Intermediate Hamiltonians for a wine-bottle well in two dimensions

In the continuum in two dimensions, H = −∇² + V(r) (ħ = 1, mass ½), with V(r) = −50(1 + 2r²)e^(−r²). Bound the lowest level E with |m| = 1 and with |m| = 2, by splitting off a solvable Coulomb Hamiltonian H₀ and projecting the rest on N functions. Errors, in brackets, are relative to the binding energy.

Bounds are rounded outwards (lower ones down, upper ones up), and the Sturmians' κ and Z in the safe direction. Errors come from the printed numbers.

Write H = H₀ + W with W > 0. By Cauchy–Schwarz, W ≥ Σ|i⟩(B⁻¹)ᵢⱼ⟨j| for any N functions, where Bᵢⱼ = ⟨i|1/W|j⟩. Bazley takes H₀'s lowest eigenstates, so the levels are bounded below by those of an N×N matrix, but capped at the first level of H₀ that is left out. Ritz's upper bound uses ⟨i|W|j⟩ in place of B⁻¹. Integrals and eigenvalues are enclosed in interval arithmetic, and errors are measured from the middle of a validated node count's interval. The tables give that matrix's lowest eigenvalue, the cap, and the resulting bounds.

For |m| = 1, −50.70621 < E < −50.70620, and the next level is between −33.46 and −33.45. The base potential −60/r leaves W = 60/r − 50(1 + 2r²)e^(−r²). H₀'s levels begin −400, −144 and −3600/49, and its first two reduced radial functions are r^(3/2) e^(−20r) and (1 − 8r)r^(3/2) e^(−12r). In the first, ⟨1/W⟩ ≈ 0.001872063, whose inverse 534.170 replaces ⟨W⟩ ≈ 749.399. For N = 2, with normalized functions, B ≈ [[0.001872063, −0.0008456860], [−0.0008456860, 0.007687257]] and B⁻¹ ≈ [[562.105, 61.8379], [61.8379, 136.888]].
N | matrix's lowest | cap | lower | Ritz | lower, next level
1 | 134.2 | −144 | −144.0 (184%) | 350 (790%) | −144 (330%)
2 | −27.30 | −3600/49 | −73.5 (45%) | −9.7 (81%) | −73.5 (120%)
3 | −53.80 | −400/9 | −53.8 (6.1%) | −45.3 (11%) | −44.5 (33%)
4 | −51.549 | −3600/121 | −51.55 (1.7%) | −50.32 (0.76%) | −35.9 (7.3%)
6 | −50.7834 | −16 | −50.784 (0.15%) | −50.684 (0.044%) | −35.5 (6.1%)
The cap sets the lower bound on E at N = 1 and 2.

The deeper base −91/r, tuned for N = 6, has the levels −8281/9, −331.24 and −169. In its lowest state, ⟨1/W⟩ ≈ 0.000759690, whose inverse 1316.33 replaces ⟨W⟩ ≈ 1789.96. For N = 2, with normalized functions, B ≈ [[0.000759690, −0.000301954], [−0.000301954, 0.00251603]] and B⁻¹ ≈ [[1382.26, 165.888], [165.888, 417.360]].
N | matrix's lowest | cap | lower | Ritz | lower, next level
1 | 396.2 | −331.24 | −332 (555%) | 870 (1820%) | −332 (892%)
2 | 23.40 | −169 | −169 (233%) | 50 (199%) | −169 (405%)
3 | −33.83 | −8281/81 | −102.3 (102%) | −26.0 (49%) | −102.3 (206%)
4 | −49.43 | −8281/121 | −68.5 (35%) | −46.8 (7.7%) | −68.5 (105%)
6 | −50.71172 | −8281/225 | −50.7118 (0.011%) | −50.6987 (0.015%) | −36.9 (10%)
The cap sets the lower bound on E at N = 1, 2, 3 and 4.

Bound Coulomb states are not complete, but the Sturmians Sₙ, which are r^(3/2) e^(−κr) times Laguerre polynomials orthonormal in the weight 1/r, are. With a base −Z/r, they make H₀ + κ² diagonal, with entries 2κ(n + 1.5) − Z for n = 0, 1, …. Projecting W on Sₙ/r then proves E ≥ −κ² if that diagonal plus B⁻¹ is positive, and no omitted entry is negative. Any Z ≥ 57 keeps W positive, and Z is taken about as large as the omitted entries allow. The Ritz column uses its own κ, at which −κ² is its result. For N = 1, κ = 12 and Z = 60 give the entries −24 and 0, and B⁻¹ ≈ 53.2256 lifts the first to 29. For N = 2, κ = 8.58 and Z = 60 give the entries −34.26, −17.1 and 0.06. Then B ≈ [[0.02003485, −0.002940494], [−0.002940494, 0.02546458]], and the sum [[16.5135, 5.86302], [5.86302, 22.8473]] has determinant 340.
N | κ | Z | lower | Sturmian Ritz | time
1 | 12 | 60 | −144.0 (184%) | −27.5 (46%) | 70 ms
2 | 8.58 | 60 | −73.7 (45%) | −41.2 (19%) | 0.3 s
3 | 7.142 | 64.2 | −51.01 (0.60%) | −48.0 (5.3%) | 0.5 s
4 | 7.1266 | 78 | −50.789 (0.16%) | −50.46 (0.49%) | 0.7 s
6 | 7.1211 | 106 | −50.7101 (0.0077%) | −50.678 (0.056%) | 1.1 s
From below, six Sturmians beat the best result with six bound states.

For |m| = 2, −44.67626 < E < −44.67625, and the next level is between −26.22 and −26.21. With the base −60/r, H₀'s levels begin −144, −3600/49 and −400/9, and its first two reduced radial functions are r^(5/2) e^(−12r) and (1 − 24r/7)r^(5/2) e^(−60r/7). In the first, ⟨1/W⟩ ≈ 0.00585833, whose inverse 170.697 replaces ⟨W⟩ ≈ 234.972. For N = 2, with normalized functions, B ≈ [[0.00585833, −0.00384850], [−0.00384850, 0.0329245]] and B⁻¹ ≈ [[184.895, 21.6121], [21.6121, 32.8987]].
N | matrix's lowest | cap | lower | Ritz | lower, next level
1 | 26.70 | −3600/49 | −73.5 (65%) | 91 (304%) | −73.5 (180%)
2 | −45.95 | −400/9 | −46.0 (3.0%) | −29.0 (35%) | −44.5 (70%)
3 | −45.248 | −3600/121 | −45.25 (1.3%) | −44.43 (0.55%) | −29.8 (14%)
4 | −44.973 | −3600/169 | −44.98 (0.68%) | −44.54 (0.30%) | −28.9 (10%)
6 | −44.965 | −3600/289 | −44.97 (0.66%) | −44.55 (0.28%) | −27.7 (5.7%)
The cap sets the lower bound on E at N = 1.

The deeper base −110/r, tuned for N = 6, has the levels −484, −12100/49 and −12100/81. In its lowest state, ⟨1/W⟩ ≈ 0.00134133, whose inverse 745.529 replaces ⟨W⟩ ≈ 916.974. For N = 2, with normalized functions, B ≈ [[0.00134133, −0.000509669], [−0.000509669, 0.00331859]] and B⁻¹ ≈ [[791.731, 121.594], [121.594, 320.007]].
N | matrix's lowest | cap | lower | Ritz | lower, next level
1 | 261.5 | −12100/49 | −247 (453%) | 433 (1070%) | −247 (842%)
2 | 21.43 | −12100/81 | −150 (236%) | 43.8 (198%) | −150 (472%)
3 | −30.36 | −100 | −100.0 (124%) | −22.8 (49%) | −100.0 (281%)
4 | −43.916 | −12100/169 | −71.6 (60%) | −42.4 (5.1%) | −71.6 (173%)
6 | −44.67902 | −12100/289 | −44.6791 (0.0064%) | −44.651 (0.057%) | −41.9 (60%)
The cap sets the lower bound on E at N = 1, 2, 3 and 4.

With Sturmians, the entries are 2κ(n + 2.5) − Z. For N = 1, κ = 8.58 and Z = 60 give the entries −17.1 and 0.06, and B⁻¹ ≈ 41.7731 lifts the first to 25. For N = 2, κ = 6.745 and Z = 60.6 give the entries −26.875, −13.385 and 0.105. Then B ≈ [[0.02859316, −0.01341211], [−0.01341211, 0.05382014]], and the sum [[12.7277, 9.86908], [9.86908, 7.65480]] has determinant 0.029.
N | κ | Z | lower | Sturmian Ritz | time
1 | 8.58 | 60 | −73.7 (65%) | −28.6 (36%) | 0.1 s
2 | 6.745 | 60.6 | −45.50 (1.8%) | −39.9 (11%) | 0.4 s
3 | 6.699 | 73 | −44.88 (0.46%) | −44.14 (1.2%) | 0.5 s
4 | 6.6869 | 86 | −44.715 (0.087%) | −44.34 (0.75%) | 0.6 s
6 | 6.6842 | 113 | −44.6786 (0.0052%) | −44.639 (0.083%) | 1.1 s
From below, six Sturmians beat the best result with six bound states.